Classical spins with Kitaev and single-ion terms on the honeycomb lattice, with J₁, K₁, J₃ and A

The infinite honeycomb lattice consists of the integer points (x, y) with x − y not divisible by 3, with metric R² = x² + xy + y². Each site has a classical unit vector S in three dimensions, and each pair of class 1 has the energy J₁ S·S′ + K₁ S_γS′_γ and each pair of class 3 has the energy J₃ S·S′. For the separation (x, y) from S to S′, n is the shortest integer vector along (x + y, −x, −y), and γ is the axis on which n vanishes. Each site adds A(S_x + S_y + S_z)².

class | R² | example | pairs per site
1 | 1 | (1,0) to (0,1) | 3/2
3 | 4 | (−1,0) to (1,0) | 3/2

Bound the ground-state energy per site, E₀, for (J₁, K₁, J₃, A) = (−3, −6, 1, 2), (1, −1, −2, −2), (6, −5, −1, −3) and (2, 5, 2, −3).

Decimal bounds are rounded outwards (lower ones down, upper ones up). Gaps come from the printed bounds.

The Luttinger–Tisza method relaxes |S| = 1 on every site to ⟨|S|²⟩ = 1 on average. The energy is then a quadratic form in Fourier modes, so E₀ ≥ min λ(k), where λ is the lowest eigenvalue of Λ = ½ Σ M e^(ik·r), summed over the separations r from one sublattice to another, with M the matrix of a bond S·MS′ (and twice the single-ion matrix at r = 0). Here k·r = ux + vy, and the sublattices are those of (0,1) and (1,0). The nonzero upper entries are
Λ(1x,1x) = Λ(1x,1y) = Λ(1x,1z) = Λ(1y,1y) = Λ(1y,1z) = Λ(1z,1z) = Λ(2x,2x) = Λ(2x,2y) = Λ(2x,2z) = Λ(2y,2y) = Λ(2y,2z) = Λ(2z,2z) = A
Λ(1x,2x) = (1/2)J₁(e^(i(u−v)) + e^(iv) + e^(−iu)) + (1/2)K₁ e^(i(u−v)) + (1/2)J₃(e^(2iu) + e^(−2iv) + e^(i(−2u+2v)))
Λ(1y,2y) = (1/2)J₁(e^(i(u−v)) + e^(iv) + e^(−iu)) + (1/2)K₁ e^(iv) + (1/2)J₃(e^(2iu) + e^(−2iv) + e^(i(−2u+2v)))
Λ(1z,2z) = (1/2)J₁(e^(i(u−v)) + e^(iv) + e^(−iu)) + (1/2)K₁ e^(−iu) + (1/2)J₃(e^(2iu) + e^(−2iv) + e^(i(−2u+2v)))

Symmetric points of the zone, with some exact eigenvalues, are:
k₁ = (0°, 0°): (−3J₁ − K₁ − 3J₃)/2 (×2), (6A − 3J₁ − K₁ − 3J₃)/2, (3J₁ + K₁ + 3J₃)/2 (×2), (3J₁ + K₁ + 3J₃ + 6A)/2
k₂ = (120°, 0°): −K₁/2, K₁/2, and four more
k₃ = (120°, 60°): (J₁ + K₁ − 3J₃)/2, (3J₃ − J₁ − K₁)/2, and four more

For (−3, −6, 1, 2), the largest singular value of M is 9 in class 1 and 1 in class 3, and the single-ion term is at least 0, so term by term E₀ ≥ −(3/2)·9 − (3/2)·1 = −15.
In floating point, λ = −6, −3, −6 at the symmetric points. The least found is −6.0828, at k = (−30°, 30°). A grid of N steps along each reciprocal period misses at most B(2π/N)²/8, where B sums bounds on Λ's second derivatives in those phases. With B = 22/3, the grids N = 8, 64, 8192 (refined only where needed, in interval arithmetic) each have the least λ = −6.08276, and so prove E₀ ≥ −6.65, −6.0916, −6.0828, in 0.3 s. The eigenvector there is linearly polarized.
Noncoplanar spins, optimized in the 8-site cell with periods (1,1), (6,−6) (directions not listed), have energies per site, coupling by coupling, of (−3.7241, −2.9911, 0.6890, 0.0003) and E ≤ −6.0259. So −6.0828 ≤ E₀ ≤ −6.0259. Relative to the size of the upper bound, the gaps were 149% (terms) and 0.94% (Luttinger–Tisza).

For (1, −1, −2, −2), the largest singular value of M is 1 in class 1 and 2 in class 3, and the single-ion term is at least −6, so term by term E₀ ≥ −(3/2)·1 − (3/2)·2 − 6 = −21/2.
Here λ = −8, −6.0414, −9.3723 at the symmetric points. The least found is −9.3723, at k₃. With B = 53/9, the grids N = 8, 64, 8192 each have the least λ = −9.37228, and so prove E₀ ≥ −9.83, −9.3794, −9.3723.
Collinear spins with periods (1,1), (3,−3), pointing along [−1285,−1084,−1084] at (1,0), (0,1); [1285,1084,1084] at (2,0), (0,2), have energies (−1/2, 0.08733, −3, −5.95961) and E ≤ −9.3722. So −9.3723 ≤ E₀ ≤ −9.3722. The gaps were 12% (terms) and 0.0011% (Luttinger–Tisza, all from the grid and rounding).

For (6, −5, −1, −3), the largest singular value of M is 6 in class 1 and 1 in class 3, and the single-ion term is at least −9, so term by term E₀ ≥ −(3/2)·6 − (3/2)·1 − 9 = −39/2.
Here λ = −14, −9.6478, −13.3589 at the symmetric points. The least found is −14.0014, at k = (15.5°, 7.8°). With B = 55/9, the grids N = 8, 64, 8192 have the least λ = −14, −14.0014, −14.0014, and so prove E₀ ≥ −14.48, −14.0088, −14.0015, in 2 s.
Collinear spins with periods (1,1), (−1,2), pointing along [−1,−1,−1] at (1,0); [1,1,1] at (0,1), have energies (−9, 5/2, 3/2, −9) and E = −14. So −14.0015 ≤ E₀ ≤ −14. The gaps were 39% (terms) and 0.011% (Luttinger–Tisza).

For (2, 5, 2, −3), the largest singular value of M is 7 in class 1 and 2 in class 3, and the single-ion term is at least −9, so term by term E₀ ≥ −(3/2)·7 − (3/2)·2 − 9 = −45/2.
Here λ = −35/2, −9.6478, −10.8589 at the symmetric points. The least found is −35/2, at k₁. With B = 80/9, the grids N = 8, 64, 8192 each have the least λ = −35/2, and so prove E₀ ≥ −18.19, −17.511, −17.5001.
Collinear spins with periods (1,1), (−1,2), pointing along [−1,−1,−1] at (1,0); [1,1,1] at (0,1), have energies (−3, −5/2, −3, −9) and E = −35/2. So −17.5001 ≤ E₀ ≤ −35/2. The gaps were 29% (terms) and 0.00057% (Luttinger–Tisza, all from the grid and rounding).